Ranking nine arrangements of CH₃⁷⁺ at R = 1 bohr

Two electrons (three for doublets and quartets) move in the continuum around fixed charges Z = 6, 1, 1 and 1. In atomic units Ĥ is the sum of h = −∇²/2 − ΣZ/r for each electron and the Coulomb energies among the electrons and among the centres. With R = 1, the shapes are:
(a) H(1), C, H(2) and H(3) lie on a line in that order, with spacing R (C∞v)
(b) C, H(1), H(2) and H(3) lie on a line in that order, with spacing R (C∞v)
(c) H(1), C, H(2) and H(3) lie on a line in that order, with spacings R, 2R/3 and R (C∞v)
(d) C, H(1), H(2) and H(3) lie on a line in that order, with spacings R, 2R/3 and R (C∞v)
(e) H(1), C, H(2) and H(3) lie on a line in that order, with spacings R, 3R/2 and R (C∞v)
(f) C, H(1), H(2) and H(3) lie on a line in that order, with spacings R, 3R/2 and R (C∞v)
(g) H(1), C, H(2) and H(3) lie on a line in that order, with spacings R, 2R and R (C∞v)
(h) C, H(1), H(2) and H(3) lie on a line in that order, with spacings R, 2R and R (C∞v)
(i) H(1), H(2) and H(3) form an equilateral triangle, at a distance R from C at its centre (D3h)
How are their lowest singlets, triplets, doublets and quartets ordered?

Bounds are rounded outwards (lower ones down, upper ones up). Widths come from the printed bounds.

Each shape's own Coulomb energy, and certified bounds on its lowest one-electron levels, are:

shape | centres' energy | lower bounds on the levels of h
(a) | 1/1 + 2·6/1 + 1/2 + 6/2 + 1/3 ≈ 16.833 | 1σ −20.505, 2σ −7.484, 3σ −6.928
(b) | 2·1/1 + 6/1 + 1/2 + 6/2 + 6/3 = 13.5 | 1σ −19.844, 2σ −7.208, 1π −6.201
(c) | 6/0.667 + 1/1 + 6/1 + 1/1.667 + 6/1.667 + 1/2.667 ≈ 20.57 | 1σ −21.110, 2σ −8.091, 3σ −7.148
(d) | 1/0.6667 + 1/1 + 6/1 + 1/1.6667 + 6/1.6667 + 6/2.6667 ≈ 14.950 | 1σ −19.987, 2σ −7.540, 1π −6.338
(e) | 1/1 + 6/1 + 6/1.5 + 1/2.5 + 6/2.5 + 1/3.5 ≈ 14.086 | 1σ −20.072, 2σ −6.916, 3σ −6.540
(f) | 1/1 + 6/1 + 1/1.5 + 1/2.5 + 6/2.5 + 6/3.5 ≈ 12.181 | 1σ −19.694, 2σ −6.925, 1π −6.055
(g) | 1/1 + 6/1 + 6/2 + 1/3 + 6/3 + 1/4 ≈ 12.583 | 1σ −19.840, 2σ −6.729, 3σ −6.173
(h) | 1/1 + 6/1 + 1/2 + 1/3 + 6/3 + 6/4 ≈ 11.333 | 1σ −19.620, 2σ −6.762, 1π −5.957
(i) | 3·6/1 + 3·1/1.732 ≈ 19.732 | 1a₁′ −21.003, 1e′ −7.577, 2a₁′ −7.341

The electrons' repulsion is positive, so filling those levels gives a lower bound, called bare. Bazley's bound restores part of the repulsion, by the Cauchy–Schwarz inequality 1/r₁₂ ≥ (Q r₁₂ Q)⁻¹ on a set Q of orbital pairs. Correlated Gaussians give the upper bound. If that lies below Bazley's bound ρ on the next level of the same symmetry (or a later one, if several are treated together), their residual, weighted by the inverse kinetic energy, gives a third lower bound (Temple and Lehmann). The lowest singlet has no node and so is totally symmetric, while for other spins the lower bounds are taken over every symmetry and Gaussians are tried in the likeliest. The leading configurations' weights are uncertified. Energies below include the centres' own, unrounded. Each enclosure's width is divided by the difference between the table's highest and lowest upper bounds, and braces group overlapping enclosures.

singlet | lowest found | bare | Bazley | best enclosure | width
(a) | ¹Σ⁺ (1σ)² 99% | −24.177 | −20.839 | [−20.5752925, −20.5752708] | 0.00035%
(b) | ¹Σ⁺ (1σ)² 99% | −26.188 | −22.853 | [−22.5822020, −22.5821858] | 0.00026%
(c) | ¹Σ⁺ (1σ)² 99% | −21.645 | −18.333 | [−18.0419885, −18.0419577] | 0.00050%
(d) | ¹Σ⁺ (1σ)² 99% | −25.024 | −21.697 | [−21.4176178, −21.4176025] | 0.00025%
(e) | ¹Σ⁺ (1σ)² 99% | −26.059 | −22.714 | [−22.4554807, −22.4554668] | 0.00022%
(f) | ¹Σ⁺ (1σ)² 99% | −27.208 | −23.861 | [−23.6044339, −23.6044227] | 0.00018%
(g) | ¹Σ⁺ (1σ)² 99% | −27.097 | −23.747 | [−23.4921217, −23.4921042] | 0.00028%
(h) | ¹Σ⁺ (1σ)² 99% | −27.907 | −24.550 | [−24.2464809, −24.2464662] | 0.00024%
(i) | ¹A₁′ (1a₁′)² 99% | −22.274 | −18.992 | [−18.67549938, −18.67549079] | 0.00014%

So (h) < (f) < (g) < (b) < (e) < (d) < (a) < (i) < (c), with (h) the lowest of these by at least 0.6420323. Of 36 comparisons with the upper bounds, the bare bounds settle 11, Bazley's 34 and the best 36. Without the centres' energy the order is (c) < (i) < (a) < (e) < (d) < (b) < (g) < (f) < (h).

triplet | lowest found | bare | Bazley | best enclosure | width
(a) | ³Σ⁺ 1σ 2σ 96% | −11.156 | −9.911 | [−9.89915, −9.89634] | 0.043%
(b) | ³Σ⁺ 1σ 2σ 97% | −13.552 | −12.413 | [−12.397661, −12.397054] | 0.0093%
(c) | ³Σ⁺ 1σ 2σ 98% | −8.626 | −7.284 | [−7.26524, −7.26372] | 0.023%
(d) | ³Σ⁺ 1σ 2σ 97% | −12.577 | −11.472 | [−11.455485, −11.454995] | 0.0075%
(e) | ³Σ⁺ 1σ 2σ 98% | −12.903 | −11.642 | [−11.6273, −11.6258] | 0.023%
(f) | ³Σ⁺ 1σ 2σ 97% | −14.439 | −13.267 | [−13.252962, −13.252379] | 0.0089%
(g) | ³Σ⁺ 1σ 2σ 96% | −13.986 | −12.749 | [−12.73499, −12.73324] | 0.027%
(h) | ³Σ⁺ 1σ 2σ 97% | −15.049 | −13.863 | [−13.817833, −13.817279] | 0.0085%
(i) | ³E′ 1a₁′ 1e′ 98% | −8.848 | −7.524 | [−7.504707, −7.504161] | 0.0083%

So (h) < (f) < (g) < (b) < (e) < (d) < (a) < (i) < (c), with (h) the lowest of these by at least 0.564317. Of 36 comparisons with the upper bounds, the bare bounds settle 26, Bazley's 36 and the best 36. Without the centres' energy the order is (c) < (i) < (a) < (d) < (b) < (e) < (f) < (g) < (h).

doublet | lowest found | bare | Bazley | best enclosure | width
(b) | ²Σ⁺ | −33.396 | −27.866 | [−27.6021, −27.5748] | 0.55%
(g) | ²Σ⁺ | −33.826 | −28.062 | [−27.864, −27.780] | 1.7%
(h) | ²Σ⁺ | −34.669 | −29.000 | [−28.7069, −28.6715] | 0.71%
(i) | ²A₁′ | −29.851 | −24.029 | [−23.982, −23.6684] | 6.3%

No doublet was sought for (a), (c), (d), (e) or (f). For the others (h) < (g) < (b) < (i), with (h) the lowest of these by at least 0.8075. Of 6 comparisons with the upper bounds, the bare bounds settle 0, Bazley's 5 and the best 6. Without the centres' energy the order is (i) < (b) < (g) < (h).

quartet | lowest found | bare | Bazley | best enclosure | width
(b) | ⁴Π | −19.753 | −16.530 | [−16.530, −16.4920] | 0.81%
(g) | ⁴Σ⁺ | −20.159 | −17.150 | [−17.150, −17.1229] | 0.58%
(h) | ⁴Π | −21.006 | −17.717 | [−17.717, −17.647] | 1.5%
(i) | ⁴E′ | −16.425 | −12.975 | [−12.975, −12.936] | 0.83%

No quartet was sought for (a), (c), (d), (e) or (f). For the others (h) < (g) < (b) < (i), with (h) the lowest of these by at least 0.497. Of 6 comparisons with the upper bounds, the bare bounds settle 3, Bazley's 6 and the best 6. Without the centres' energy the order is (i) < (b) < (g) < (h).